Anticommutation bounds for the Kitaev–Ising model on a heptagonal prism

With Pauli matrices X, Y, Z on 14 sites, H is the sum of
−ZᵢZⱼ + 3XᵢXⱼ on i–j = 1–7, 2–9, 3–10, 4–5, 6–13, 8–14, 11–12
−ZᵢZⱼ + 3YᵢYⱼ on i–j = 1–8, 2–3, 4–11, 5–12, 6–7, 9–10, 13–14
2ZᵢZⱼ on i–j = 1–2, 3–4, 5–6, 7–14, 8–9, 10–11, 12–13
Bound its lowest eigenvalue E₀.

Bounds, including those on the stars' eigenvalues, are rounded outwards (lower ones down, upper ones up). Percentages come from the printed bounds.

The 35 terms alone give E₀ ≥ −14×1 − 14×3 − 7×2 = −70. If strings P anticommute in pairs, (Σ cP)² = Σ c². Split H into such groups, and add up their minima:
  3X₁X₇ + 3Y₁Y₈ + 2Z₁Z₂ ≥ −√22
  3X₂X₉ + 3Y₉Y₁₀ + 2Z₈Z₉ ≥ −√22
  3X₃X₁₀ + 3Y₂Y₃ + 2Z₃Z₄ ≥ −√22
  3X₄X₅ − Z₄Z₁₁ ≥ −√10
  3X₆X₁₃ + 3Y₆Y₇ + 2Z₅Z₆ ≥ −√22
  3X₈X₁₄ + 3Y₁₃Y₁₄ + 2Z₇Z₁₄ ≥ −√22
  3X₁₁X₁₂ + 3Y₅Y₁₂ + 2Z₁₂Z₁₃ ≥ −√22
  3Y₄Y₁₁ + 2Z₁₀Z₁₁ ≥ −√13
  the 13 terms left, one by one, ≥ −13
So E₀ ≥ −13×1 − 6×√22 − √10 − √13 ≥ −47.911.

Halving some terms between two groups does better:
  −Z₁Z₇ + 1.5Y₁Y₈ ≥ −√3.25
  1.5X₁X₇ + 1.5Y₁Y₈ + 2Z₁Z₂ ≥ −√8.5
  1.5X₁X₇ + 1.5Y₆Y₇ + 2Z₇Z₁₄ ≥ −√8.5
  −Z₂Z₉ + 1.5Y₂Y₃ ≥ −√3.25
  1.5X₂X₉ − Z₉Z₁₀ ≥ −√3.25
  1.5X₂X₉ + 1.5Y₉Y₁₀ + 2Z₈Z₉ ≥ −√8.5
  −Z₃Z₁₀ + 1.5Y₂Y₃ ≥ −√3.25
  1.5X₃X₁₀ − Z₂Z₃ ≥ −√3.25
  1.5X₃X₁₀ + 1.5Y₉Y₁₀ + 2Z₁₀Z₁₁ ≥ −√8.5
  −Z₄Z₅ + 1.5Y₅Y₁₂ ≥ −√3.25
  1.5X₄X₅ + 1.5Y₄Y₁₁ + 2Z₃Z₄ ≥ −√8.5
  1.5X₄X₅ + 1.5Y₅Y₁₂ + 2Z₅Z₆ ≥ −√8.5
  −Z₆Z₁₃ + 1.5Y₆Y₇ ≥ −√3.25
  1.5X₆X₁₃ − Z₆Z₇ ≥ −√3.25
  1.5X₆X₁₃ + 1.5Y₁₃Y₁₄ + 2Z₁₂Z₁₃ ≥ −√8.5
  −Z₈Z₁₄ + 1.5Y₁₃Y₁₄ ≥ −√3.25
  1.5X₈X₁₄ − Z₁Z₈ ≥ −√3.25
  1.5X₈X₁₄ − Z₁₃Z₁₄ ≥ −√3.25
  −Z₁₁Z₁₂ + 1.5Y₄Y₁₁ ≥ −√3.25
  1.5X₁₁X₁₂ − Z₄Z₁₁ ≥ −√3.25
  1.5X₁₁X₁₂ − Z₅Z₁₂ ≥ −√3.25
So E₀ ≥ −14×√3.25 − 7×√8.5 ≥ −45.648.

Or split H into stars, each with half of each of one site's bonds. Their lowest eigenvalues are at least −3.099 for {1…14}, so E₀ ≥ −43.386.

From above, take a stabilizer state with Z₂Z₉ = Z₃Z₁₀ = Z₁Z₈ = Z₄Z₁₁ = Z₅Z₁₂ = Z₆Z₇ = Z₁₃Z₁₄ = +1 and X₂X₉ = X₃X₁₀ = Y₁Y₈ = Y₄Y₁₁ = Y₅Y₁₂ = Y₆Y₇ = Y₁₃Y₁₄ = −1. The other 21 terms average 0, as each anticommutes with one of these (Z₁Z₇ with Y₁Y₈, X₁X₇ with Z₁Z₈, Z₄Z₅ with Y₄Y₁₁, X₄X₅ with Z₄Z₁₁, Z₆Z₁₃ with Y₆Y₇, X₆X₁₃ with Z₆Z₇, Z₈Z₁₄ with Y₁Y₈, X₈X₁₄ with Z₁Z₈, …). So E₀ ≤ −7×3 − 7×1 = −28.

A Lanczos vector on 16,384 states certifies E₀ ≤ −38.16568. Relative to that upper bound, the groups are 20% off, the stars 14% and the stabilizer state 27%. A moment bound minimizes ⟨H⟩ requiring only ⟨O†O⟩ ≥ 0, for O in the span of 1 and:
  the 42 single Paulis (83 moments after symmetry): E₀ ≥ −66.623, 75% off
  the 35 terms, knowing only which anticommute (Lovász): E₀ ≥ −43.809, 15% off
  the terms, with their true products (317 moments, 0.1 s): E₀ ≥ −42.385, 11% off
  + all strings on a site or bond (950 moments, 0.6 s): E₀ ≥ −39.441, 3.3% off
  + products of touching terms (2388 moments, 5 s): E₀ ≥ −38.449, 0.74% off

Uncertified means of each type of term:
term | Lovász | last relaxation | a ground state
ZZ on 1–7, 2–9, 3–10, … | 0.801 | 0.547 | 0.497
XX | −0.599 | −0.595 | −0.605
ZZ on 1–8, 2–3, 4–11, … | 0.801 | 0.547 | 0.497
YY | −0.599 | −0.595 | −0.605
ZZ on 1–2, 3–4, 5–6, … | −0.532 | −0.414 | −0.415